Temple's bound by hand for the lowest S level of charges −2, −1, +6 with masses 3, 1, 27

Particles 1, 2 and 3 have charges −2, −1, +6 and masses 3, 1, 27, and move in continuous space. With ħ = 1,
H = p₁²/6 + p₂²/2 + p₃²/54 − 12/r₁ − 6/r₂ + 2/r₁₂,
where r₁ and r₂ are measured from particle 3 and p₃ = −p₁ − p₂.
The S sector has L = 0 and even parity. Its continuum starts at E∞ = −194.4, the 1s energy of the pair (1, 3), whose reduced mass is 2.7. Enclose its lowest level E₁ with a single exponential, relative to the binding energy B = E∞ − E₁.

Bounds are rounded outwards (lower ones down, upper ones up). Gaps and the final percentages come from the printed numbers.

Removing the recoil. Particle 3's kinetic energy and a share of particle 1's attraction form a hydrogenic problem, so p₃²/54 − 1.2/r₁ ≥ −27 × 1.2²/2. That leaves an atom with a fixed centre:
H ≥ H′ = p₁²/6 + p₂²/2 − 10.8/r₁ − 6/r₂ + 2/r₁₂ − 19.44

The next level. Removing the positive term 2/r₁₂ lowers the first levels to −212.4 (1s1s), −198.9 (1s2s) and −196.4 (1s3s). On 1s1s and 1s2s, r₁₂ has the matrix D ≈ [0.25552, −0.091989; −0.091989, 1.0014], and by Cauchy–Schwarz 1/r₁₂ is at least the operator that is D⁻¹ on them and 0 elsewhere (Bazley's projection). Adding 2D⁻¹ to their energies gives [−204.305, 0.744; 0.744, −196.834], with eigenvalues −204.378 and −196.761. 1s3s and the higher states stay put, so, rounding down, E₂ ≥ −196.77. With no level in between, (H − E₁)(H + 196.77) ≥ 0, which is Temple's E₁ ≥ ⟨H⟩ − σ²/(−196.77 − ⟨H⟩) for a state with ⟨H⟩ < −196.77 and variance σ².

An uncorrelated function. Take φ = exp(−32.4r₁ − 3.8r₂), with θᵢ the angle at particle i:
Hφ/φ ≈ −201.887 − 278/(135r₂) + 2/r₁₂ − 4.56 cos θ₃.
Here ⟨1/r₂⟩ = 3.8, ⟨1/r₁₂⟩ ≈ 3.721 and ⟨cos θ₃⟩ = 0, so ⟨H⟩ ≈ −201.887 − 7.825 + 7.442 = −202.27. Also ⟨1/r₁₂²⟩ ≈ 26.55, ⟨1/r₂²⟩ = 28.88, ⟨1/(r₂r₁₂)⟩ ≈ 24.49, ⟨cos² θ₃⟩ = 1/3 and ⟨cos θ₃/r₁₂⟩ ≈ 0.3195. The covariances of 1/r₂, 1/r₁₂ and cos θ₃ are
[14.44, 10.35, 0; 10.35, 12.70, 0.3195; 0, 0.3195, 0.3333].
Weighted by the coefficients in Hφ/φ, the diagonal gives 61.23 + 50.80 + 6.93 and the cross terms −91.08, so σ² ≈ 27.88. Subtracting 27.88/5.5 gives −207.34 ≤ E₁ ≤ −202.27.

A correlated function. Take φ = exp(−32.4r₁ − 4r₂ + 0.05r₁₂):
Hφ/φ ≈ −202.698 − 50/(27r₂) + 29/(15r₁₂) + 0.54 cos θ₁ + 0.2 cos θ₂ − 4.8 cos θ₃.
Here ⟨1/r₂⟩ ≈ 3.9511, ⟨1/r₁₂⟩ ≈ 3.8607, ⟨cos θ₁⟩ ≈ 0.12070, ⟨cos θ₂⟩ ≈ 0.97766 and ⟨cos θ₃⟩ ≈ −0.0015087, so ⟨H⟩ ≈ −202.698 − 7.317 + 7.464 + 0.065 + 0.196 + 0.007 = −202.283, which rounds up to −202.28. The covariances of 1/r₂, 1/r₁₂, cos θ₁, cos θ₂ and cos θ₃ are
[15.629, 11.048, 0.34099, −0.17724, 2.7352e-4; 11.048, 13.611, −0.019961, −0.16168, 0.34099; 0.34099, −0.019961, 0.32982, −0.0049902, −0.32027; −0.17724, −0.16168, −0.0049902, 0.0064462, −0.0054705; 2.7352e-4, 0.34099, −0.32027, −0.0054705, 0.33329].
Weighted by the coefficients in Hφ/φ, the diagonal gives 53.60 + 50.87 + 0.10 + 0.0003 + 7.68 and the cross terms −84.48, so σ² ≈ 27.77. Subtracting 27.77/5.51 gives −207.32 ≤ E₁ ≤ −202.28.

For scale, a separate calculation with 111 Hylleraas terms gives −202.3179 ≤ E₁ ≤ −202.3165, whose upper end gives B ≈ 7.92. These are several choices of exp(−αr₁ − βr₂ + γr₁₂), some tuned on a coarse grid:
choice | α, β, γ | E₁ ≤ | σ² | E₁ ≥ | gap/B
hydrogenic | 32.4, 81/14, 0 | −200.67 | 105.8 | −227.8 | 3.4
tuned for ⟨H⟩ at γ = 0 | 32.4, 4, 0 | −202.28 | 28.1 | −207.38 | 0.64
tuned for Temple at γ = 0 | 32.4, 3.8, 0 | −202.27 | 27.88 | −207.34 | 0.64
tuned for ⟨H⟩ | 32.4, 3.8, −0.15 | −202.28 | 30.6 | −207.84 | 0.70
tuned for Temple | 32.4, 4, 0.05 | −202.28 | 27.77 | −207.32 | 0.64
exact cusps | 32.4, 81/14, 1.5 | −201.67 | 171.6 | −236.7 | 4.4

One more term, ψ = (1 + t f) exp(−32.4r₁ − 4r₂ + 0.05r₁₂), with t chosen for the lower bound:
f | t | E₁ ≤ | σ² | E₁ ≥ | gap/B
r₁₂² | −0.22 | −202.27 | 25.8 | −206.97 | 0.59
r₁r₂ cos θ₃ | 0.71 | −202.29 | 22.9 | −206.44 | 0.52
r₂² | 3.6 | −200.87 | 18.6 | −205.41 | 0.57
The table leaves out f = r₁₂, (r₁ − r₂)², r₁r₂, r₁, r₂ and (r₁₂ − r₂), each of which removes under 3% of the lower bound's error. For f = r₂², in Lehmann's form, E₁ ≥ −196.77 + ‖(H + 196.77)ψ‖²/⟨ψ|H + 196.77|ψ⟩ ≈ −196.77 − (58.16 + 12.48t + 1.837t²)/(5.513 + 2.126t + 0.1179t²), which at t = 3.6 is at least −205.41.

Measured from −202.3165, that function's upper bound is 18% of B higher and its lower bound 39% lower, against 130% without repulsion. Bazley's small matrix itself gives E₁ ≥ −204.38, which is 26% lower, and so beats every Temple bound from these one- and two-term functions.